Second-order bounds on the electron repulsion of triplet cyclooctatetraene

Cyclooctatetraene, C₈H₈, is the planar ring CH–CH–CH–CH–CH–CH–CH–CH, numbered 1 to 8 in that order. The ring atoms lie on a circle in the yz plane, with z pointing from its centre to C1 and numbers increasing from +z towards +y, and outside bonds are radial. Its bonds, and their symmetric copies, are C1–C2 = 1.41 and C–H = 1.09 Å. Ĥ is the Coulomb Hamiltonian of 8 π electrons (48 more are frozen) in 8 orbitals: π₁² π₂² π₃² π₄¹ π₅¹ of Hartree–Fock (ROHF) in cc-pVDZ, and the 3 virtual π combinations closest to the STO-3G space. Its rounded integrals define a finite-basis problem, not the continuum one. Energies are in Eh, with totals counted from E(ROHF) = −307.506 Eh. The spin-averaged Fock levels are π₁ −0.481, π₂ −0.394, π₃ −0.394, π₄ −0.114, π₅ −0.114, π₆ 0.315, π₇ 0.315 and π₈ 0.463. Percentages are uncertified weights of vectors in excitations i → a of the ROHF determinant (only the largest are listed).

ψ is the lowest of 600 ³B₃g states (in D₂h), and A is the electron repulsion, Σ1/r_ij over pairs of the 8 active electrons (in Eh). Operators are projected on these states. Enclose ⟨A⟩ in ψ with a width quadratic in the error of the trial states φ: Ritz vectors in the Hartree–Fock determinant's Krylov spaces. A sharp floor under the second level may be used. Bounds are rounded outwards. Widths are taken from the printed bounds; other table entries, intermediate steps and diagnostics use unrounded values.

As exceptions, shares of the width and ratios quoted in the text come from the printed numbers. The bound s on the sine of φ's angle to ψ is rounded up.

On the ³B₃g states, verified factorizations give A₋ = 5.83 ≤ A ≤ A₊ = 7.96. The second ³B₃g level (59% π₁ → π₅), rounded down, is β = 0.101. A verified Cholesky factorization of Ĥ − β plus a rank-one term proves that only ψ lies below it (this step needs the whole matrix, and is not timed below). Let E and a be the means in φ, r = (Ĥ − E)φ, σ = ‖r‖ and f = (A − a)φ. By Temple and Eckart, the sine of φ's angle to ψ is at most s = σ/√(σ² + (β − E)²).

For x ⊥ φ, subtracting [Ĥ, |x⟩⟨φ| − |φ⟩⟨x|] from A leaves ⟨A⟩ unchanged since ψ is an eigenstate (the hypervirial theorem). In φ, the mean becomes a′ = a − 2⟨r, x⟩ and the spread ρ = ‖f − Kx‖, where K is Ĥ − E projected off φ. Splitting ψ along and across φ then puts ⟨A⟩ between a′ ∓ 2sρ + s²(A∓ − a′ ∓ 2σ‖x‖), and solving Kx ≈ f removes the term linear in s.

Krylov 6 has E = −0.0923 and σ = 0.006355, so s = 0.006355/√(0.006355² + 0.1933²) ≈ 0.0329. It has a = 6.08011, ‖f‖ = 0.2043 and ⟨r, f⟩ = 7.13×10⁻⁵. On f, K has mean 0.70106 and root mean square 0.75627, so the best multiple is x = (0.70106/0.75627²) f = 1.23 f, with ρ = 0.2043×√(1 − (0.70106/0.75627)²) ≈ 0.0766. With x minimizing ρ among m vectors f, Kf, …:
m | ms | ρ | ‖x‖ | a′ | 2sρ | lower | upper
0 | – | 0.204 | 0 | 6.08011 | 0.0134 | 6.066 | 6.096
1 | 0.9 | 0.0766 | 0.250 | 6.07993 | 0.00504 | 6.074 | 6.088
2 | 3 | 0.0367 | 0.336 | 6.08000 | 0.00241 | 6.0773 | 6.0845
4 | 5 | 0.00636 | 0.378 | 6.07992 | 0.000418 | 6.0792 | 6.0824
8 | 7 | 0.000340 | 0.381 | 6.07989 | 2.24×10⁻⁵ | 6.0795 | 6.0820
16 | 10 | 1.11×10⁻⁶ | 0.381 | 6.07989 | 7.30×10⁻⁸ | 6.0796 | 6.0820

At m = 8 the bounds are 6.07989 − 2.24×10⁻⁵ − 0.00108×(0.250 + 0.0048) and 6.07989 + 2.24×10⁻⁵ + 0.00108×(1.880 + 0.0048). The two terms in ρ are then 1.8% of the width, against 89% at m = 0. The last x is 16% π₃ → π₇, 16% π₂ → π₆ and 14% ROHF, and its largest contributions to a′ − a are −6.4×10⁻⁵ (π₂ π₃ → π₄ π₅), 4.1×10⁻⁵ (π₁ → π₈) and −3.9×10⁻⁵ (π₂² → π₆²).

Diagonalization gives 6.079894, from which these errors are counted. Each row uses the first m within 15% of its best width (before clipping to A's range), and the last column divides its width by 0.172, the distance from ROHF's 6.252 to the uncertified true 6.080 (A₋ or A₊ marks a bound no better than that):
φ | dimension | σ | s | error of a | of the last a′ | width at m = 0 | m used | lower | upper | relative width
ROHF | 1 | 0.243 | 0.924 | 0.17 | −0.057 | 2.1 | 1 | A₋ | A₊ | 12
Krylov 2 | 2 | 0.116 | 0.556 | 0.054 | −0.0036 | 1.2 | 4 | 5.96 | 6.70 | 4.3
Krylov 4 | 4 | 0.0348 | 0.179 | 0.0024 | −0.00049 | 0.22 | 4 | 6.067 | 6.144 | 0.45
Krylov 6 | 6 | 0.00636 | 0.0329 | 0.00021 | −7.9×10⁻⁶ | 0.030 | 8 | 6.0795 | 6.0820 | 0.015
Krylov 8 | 8 | 0.000989 | 0.00512 | 5.1×10⁻⁵ | −2.2×10⁻⁷ | 0.0043 | 8 | 6.079884 | 6.079946 | 0.00036

From Krylov 2 to Krylov 8, s falls 110-fold, the plain width 280-fold and the corrected one 12000-fold. The ROHF value, 6.2524632, is first excluded by Krylov 4, and Krylov 8 proves that correlation in this space lowers ⟨A⟩ by 0.172517 to 0.172580 Eh.